Weighted clusters for the spin-1 Heisenberg model on a bond-depleted simple cubic lattice, J = (0.4, 1)

Spins 1 sit on an infinite simple cubic lattice with 1/4 of its bonds removed. Its 3D cell has four sites (A, B1 to B3), and B1(0,1,1) is B1 shifted by (0,1,1) cells. Each cell's nine bonds form two symmetry classes:
class 1, J₁ = 0.4: A–B1, A–B1(0,1,1), A–B2, A–B2(−1,−1,0), A–B3(−1,0,0), A–B3(0,0,1) (making separate nets)
class 2, J₂ = 1: B1–B2(0,−1,0), B1–B3, B2–B3 (making chains)
H = Σ J Sᵢ·Sⱼ counts each bond once, with ħ = 1. Bound the ground-state energy per site, e.

Bounds are rounded outwards (lower ones down, upper ones up). Unless stated otherwise, gaps and percentages come from the printed numbers.

Let c₁, c₂ be the means of ⟨S·S⟩ over each class. Then e = 0.6 c₁ + 0.75 c₂. Adding angular momenta shows c₁ + 2c₂ ≥ −4 on a three-arm star (B1, A, B3, B2(0,−1,0)) and 2c₁ + 2c₂ ≥ −5 on a four-arm star (B1, A, B3, B2(0,−1,0), A(0,−1,−1)). Multiplying by 0.15 and 0.225 and summing gives e ≥ −1.7250.

Any state bounds e from above. These repeat a unit along the given cell vectors, perhaps with commuting or disjoint gates on top, so that interval arithmetic can evaluate them on the infinite lattice.
optimized unit | repeated by | e ≤
eight unentangled spins | (1,1,0) (1,0,1) (0,1,1) | −1.35 + 10⁻⁶
eight spins with 18 commuting gates exp(−iθSᶻSᶻ), one a bond, in local axes | (1,1,0) (1,0,1) (0,1,1) | −1.5444
one 10-site and one 6-site cluster | (2,2,0) (1,0,1) (0,1,1) | −1.5072
one 8-site cluster joined by two 3-site and one 2-site gate | (1,1,0) (1,0,1) (0,1,1) | −1.5492

For Anderson's cluster bound, spread one cell's total couplings, 2.4 for c₁ and 3 for c₂, over the matching terms in a cluster, to make an operator W. Averaged over its symmetry copies, ⟨W⟩ = 4e in the ground state, so e ≥ λ/4 for its lowest eigenvalue λ. The weights can be tuned, and other terms added with weights that cancel over equivalent places, since neither changes that average. These are six of 47 clusters tried with tuned weights, each the best trade-off of bound and simplicity in its size range, except V, picked as a weaker contrast:
I, a class-1 bond with two of its eight neighbours: A, B1, B2(0,−1,0), B3
II, B1 with its four neighbours: B1, A, A(0,−1,−1), B3, B2(0,−1,0)
III, B1 with its four neighbours and two further sites: B1, A, A(0,−1,−1), B3, B2(0,−1,0), B2, B3(0,−1,0)
IV, B1 with its four neighbours and three further sites: B1, B3, B2(0,−1,0), A(1,0,0), A, A(0,−1,−1), B2, B3(0,−1,0)
V, a hexagon with two of its 16 neighbours: A, B1, B2(0,−1,0), A(0,−1,0), B1(0,0,1), B3(0,0,1), B2(−1,−1,0), B3(−1,−1,0)
VI, B1 with its four neighbours and five further sites: B1, B3, B2(0,−1,0), A(1,0,0), A, A(0,−1,−1), B2, B3(0,−1,0), A(0,−1,0), A(0,0,−1)

The table has certified lower bounds on e, with the number of free weights in brackets. The gap is from a row's best bound to the best trial state's energy, relative to that energy's magnitude, 1.5492.
cluster | sites | bonds by class | equal weights | tuned weights | added pair terms | added four-site terms | gap | seconds
I | 4 | 1+2 | −1.8229 | −1.8229 (1) | −1.8229 (2) | none free | 18% | <0.1
II | 5 | 2+2 | −1.6916 | none free | none free | none free | 9.2% | <0.1
III | 7 | 4+4 | −1.8058 | −1.6902 (2) | −1.6902 (6) | −1.6902 (7) | 9.1% | 0.3
IV | 8 | 6+4 | −1.7810 | −1.6902 (3) | −1.6902 (12) | −1.6902 (30) | 9.1% | 2
V | 8 | 6+3 | −1.9582 | none free | none free | none free | 26% | 0.2
VI | 10 | 8+4 | −1.6992 | −1.6599 (4) | −1.6526 (24) | not run | 6.7% | 27
On VI, tuned weights close 26% of the gap from −1.6992 and added pair terms 4.9%. The 7 sites of III beat the 8 of V by 0.268.

Number the sites of VI from 1 to 10. Each row's terms share its weight evenly.
for | terms | equal weight | mean in a ground state of that W | tuned weight
c₁ | 1–5, 1–6 | 0.6 | −1.166 | 0.8
c₁ | 2–4, 3–4 | 0.6 | −1.100 | 0.8
c₁ | 2–10, 3–9 | 0.6 | −1.067 | 0.8
c₁ | 5–7, 6–8 | 0.6 | −1.422 | 0
c₂ | 1–2, 1–3 | 1.5 | −1.224 | 2
c₂ | 2–7, 3–8 | 1.5 | −1.405 | 1
Equal weights let c₁ be −1.422 on 5–7 but −1.067 on the equivalent 2–10. Tuning gives these two terms the weights 0 and 0.40, and both means become −1.177 in a mixture of the tuned W's lowest states. For total Sᶻ = 0, 1, 2, 3, 4, W's lowest levels are −6.6406, −6.6406, −6.6406, −6.4865, −6.2567, and no other sector goes below the least of them. With these rounded weights, interval Cholesky factorization proves W ≥ −6.6406, so e ≥ −1.6602. The table's −1.6599 comes from a separate certificate, with the weights tuned to seven decimals.

That optimum still tells apart operators that the lattice makes equivalent. Added terms equalize the sets (a) and (b) in turn, each the best of up to four tried, using three of the 20 further free weights.
set | added terms | mean just before its turn | weight
(a) | S·S on 1–9, 1–10 | 0.906 | −0.3
(a) | S·S on 2–6, 3–5 | 0.960 | −0.1
(a) | S·S on 4–7, 4–8 | 0.978 | 0.4
(b) | S·S on 2–9, 3–10 | −0.937 | 0.1
(b) | S·S on 5–8, 6–7 | −1.008 | −0.1
The six earlier weights are now 0.9, 0.7, 0.7, 0.1, 2, 1. With this rounding, W ≥ −6.6134, so e ≥ −1.6534, a gain of 0.0068. With unrounded weights, the two steps bring 89% and 11% of the gain. The table's −1.6526 comes from a separate certificate, with all 24 free weights tuned to seven decimals.

The best lower bound is the table's entry for VI with added pair terms, whose certificate isn't printed. So −1.6526 ≤ e ≤ −1.5492, which is 0.1992 to 0.3026 below the unentangled state's −1.35. Quantum Monte Carlo on 864 sites at temperature 1/20 gives an uncertified −1.5820 ± 0.0004, 68% of the way from the lower bound to the upper.
uncertified mean | optimum of cluster VI | best trial state | difference × coefficient in e
c₁ | −1.1826 | −0.9674 | 0.1291
c₂ | −1.2573 | −1.2917 | −0.0258
The last column adds up to 0.1033, which differs from cluster VI's gap of 0.1034 owing to rounding.

Retuning cluster IV, without added terms, at other values of J₁ gives these bounds, beside its uncertified means:
J₁ | e ≥ | c₁ | c₂
−0.2 | −1.2928 | 0.90 | −1.36
0 | −1.0775 | 0.00 | −1.44
0.2 | −1.3438 | −1.08 | −1.36
0.6 | −2.0647 | −1.28 | −1.22
0.8 | −2.4543 | −1.32 | −1.17
1.2 | −3.2578 | −1.36 | −1.09
Used as a trial state at another J₁, the original ground state has energy e + (1.5 c₁)(J₁ − 0.4), which can't be below that row's bound. Since e ≤ −1.5492, J₁ = 1.2 gives c₁ ≥ (−3.2578 + 1.5492)/1.2 ≥ −1.424 and J₁ = 0 gives c₁ ≤ (−1.0775 + 1.5492)/(−0.6) ≤ −0.786.